The Ising ferromagnet in a field on a two-dimensional net with coordination 2 and 4, from its Lee–Yang zeros

The infinite net has sites A, B, C and D in each cell (r₁,r₂). The bonds are A–A(1,0), A–B, A–D(0,−1), B–B(1,0), B–C, C–D, D–D(1,0) and their translates, where a bare letter means cell 0. Relative to all spins up, each bond of unlike spins has weight u = e^(−2βJ) = 1/2, and each down spin z = e^(−2βh) = 1/2. Bound p = lim (ln Z)/N per site.

Bounds, including that on the zeros' angle, are rounded outwards (lower ones down, upper ones up). Gaps come from the printed numbers.

By Lee and Yang all zeros lie at z = e^(iθ), so p is the mean of g(x) = ½ ln(1/4 + (1/2)x) over x = 2 − 2cos θ in [0, 4], and g's derivatives alternate in sign. The cluster expansion p = Σ bₖzᵏ gives cₖ = ⟨cos kθ⟩ = −k bₖ, and then ⟨x⟩ = 2 − 2c₁, ⟨x²⟩ = 6 − 8c₁ + 2c₂, and so on.

A cell has one site of coordination 2 and three sites of coordination 4, seven bonds, no triangles and two four-rings. Expanding the density of down spins on Weitz's tree of self-avoiding walks gives, per cell of four sites:
4b₁ = u² + 3u⁴, so c₁ = −7/64
4b₂ = (3/2)u⁴ + 3u⁶ − (13/2)u⁸, so c₂ = −59/1024
4b₃ = (16/3)u⁶ − 2u⁸ − 25u¹⁰ + 23u¹², so c₃ ≈ −0.04254
4b₄ = 2u⁶ + (59/4)u⁸ − 47u¹⁰ − (73/2)u¹² + 165u¹⁴ − (397/4)u¹⁶, so c₄ ≈ −0.04261
4b₅ = 15u⁸ + (51/5)u¹⁰ − 254u¹² + 288u¹⁴ + 519u¹⁶ − 1054u¹⁸ + (2383/5)u²⁰, so c₅ ≈ −0.03559
4b₆ = 5u⁸ + 69u¹⁰ − 239u¹² − 655u¹⁴ + 2804u¹⁶ − 1209u¹⁸ − (10077/2)u²⁰ + 6708u²² − (14671/6)u²⁴, so c₆ ≈ −0.03511
The next cₖ are about −0.0325, −0.0324, −0.0296, −0.0281, −0.0255, −0.0227.

For k = 0, 1, …, the moments mₖ = ⟨xᵏ⟩ begin 1, 71/32, 3461/512, 185753/8192, then about 79.6189, 287.157. The means of (4 − x)xᵏ begin 57/32, 1083/512, 35751/8192, 1452387/131072, then about 31.3185. These means, and the rules and series below, use the unrounded cₖ.

A Gauss, Radau or Lobatto rule replaces the spectrum by a few weighted nodes with the same moments up to order K, fixing none, one or both ends of x's range as nodes. The others are the roots of a polynomial that is orthogonal under the weight which vanishes at those ends. The rule integrates a Hermite interpolant of g, whose remainder has one sign, so rules with a node at 0 give lower bounds and the others upper bounds.
K = 1: Lobatto gives (57/128) g(0) + (71/128) g(4) ≈ −0.309 + 0.225, so p ≥ −0.084.
   Gauss gives g(71/32), so p ≤ 0.154.
K = 2: Radau gives 0.27174 g(0) + 0.7283 g(3.047) ≈ −0.1884 + 0.2086, so p ≥ 0.020.
   Radau gives (19/30) g(19/16) + (11/30) g(4) ≈ −0.054 + 0.149, so p ≤ 0.095.
K = 3: Lobatto gives 0.1890 g(0) + 0.52934 g(2.0632) + 0.2817 g(4) ≈ −0.1310 + 0.0657 + 0.1142, so p ≥ 0.048.
   Gauss, from the roots of 26752x² − 111800x + 67219, gives 0.45256 g(0.72809) + 0.547444 g(3.45103) ≈ −0.11035 + 0.18636, so p ≤ 0.077.
K = 4: Radau, from the roots of 1075504x² − 5447279x + 5604667, gives 0.1407 g(0) + 0.4102 g(1.436) + 0.4491 g(3.629) ≈ −0.098 − 0.007 + 0.163, so p ≥ 0.058.
   Radau, from the roots of 85424x² − 272023x + 113735, gives 0.3478 g(0.4951) + 0.4289 g(2.689) + 0.2233 g(4) ≈ −0.121 + 0.100 + 0.091, so p ≤ 0.070.

Gaps are relative to the last row's midpoint, p ≈ 0.0647, and some odd K are skipped.
K | p ≥ | p ≤ | gap/p
5 | 0.0621 | 0.0666 | 7.0%
6 | 0.0636 | 0.0655 | 2.9%
7 | 0.06424 | 0.06504 | 1.2%
8 | 0.06450 | 0.06486 | 0.56%
10 | 0.064664 | 0.064734 | 0.11%
12 | 0.064696 | 0.064711 | 0.023%
These rules and 12 exact moments took 3 s. Up to K = 1 the lower rules don't beat the trivial p ≥ 0. The cluster expansion begins 7/128 + 59/8192 + 697/393216 + 11171/16777216 ≈ 0.06433. Over a range of z, until the bounds grow wide, K = 8 gives:
z | p ≥ | p ≤
1/10 | 0.011240 | 0.011241
1/4 | 0.029415 | 0.029417
1/2 | 0.06450 | 0.06486
3/4 | 0.104 | 0.116

The magnetization is M = ⟨(3/4)/(1/4 + (1/2)x)⟩. That function's derivatives have the opposite signs, so the K = 12 rules swap sides and give 0.84141 ≤ M ≤ 0.84178. The lowest node of the upper rule for p, x = 0.105, proves that zeros come within 0.326 radians of z = 1.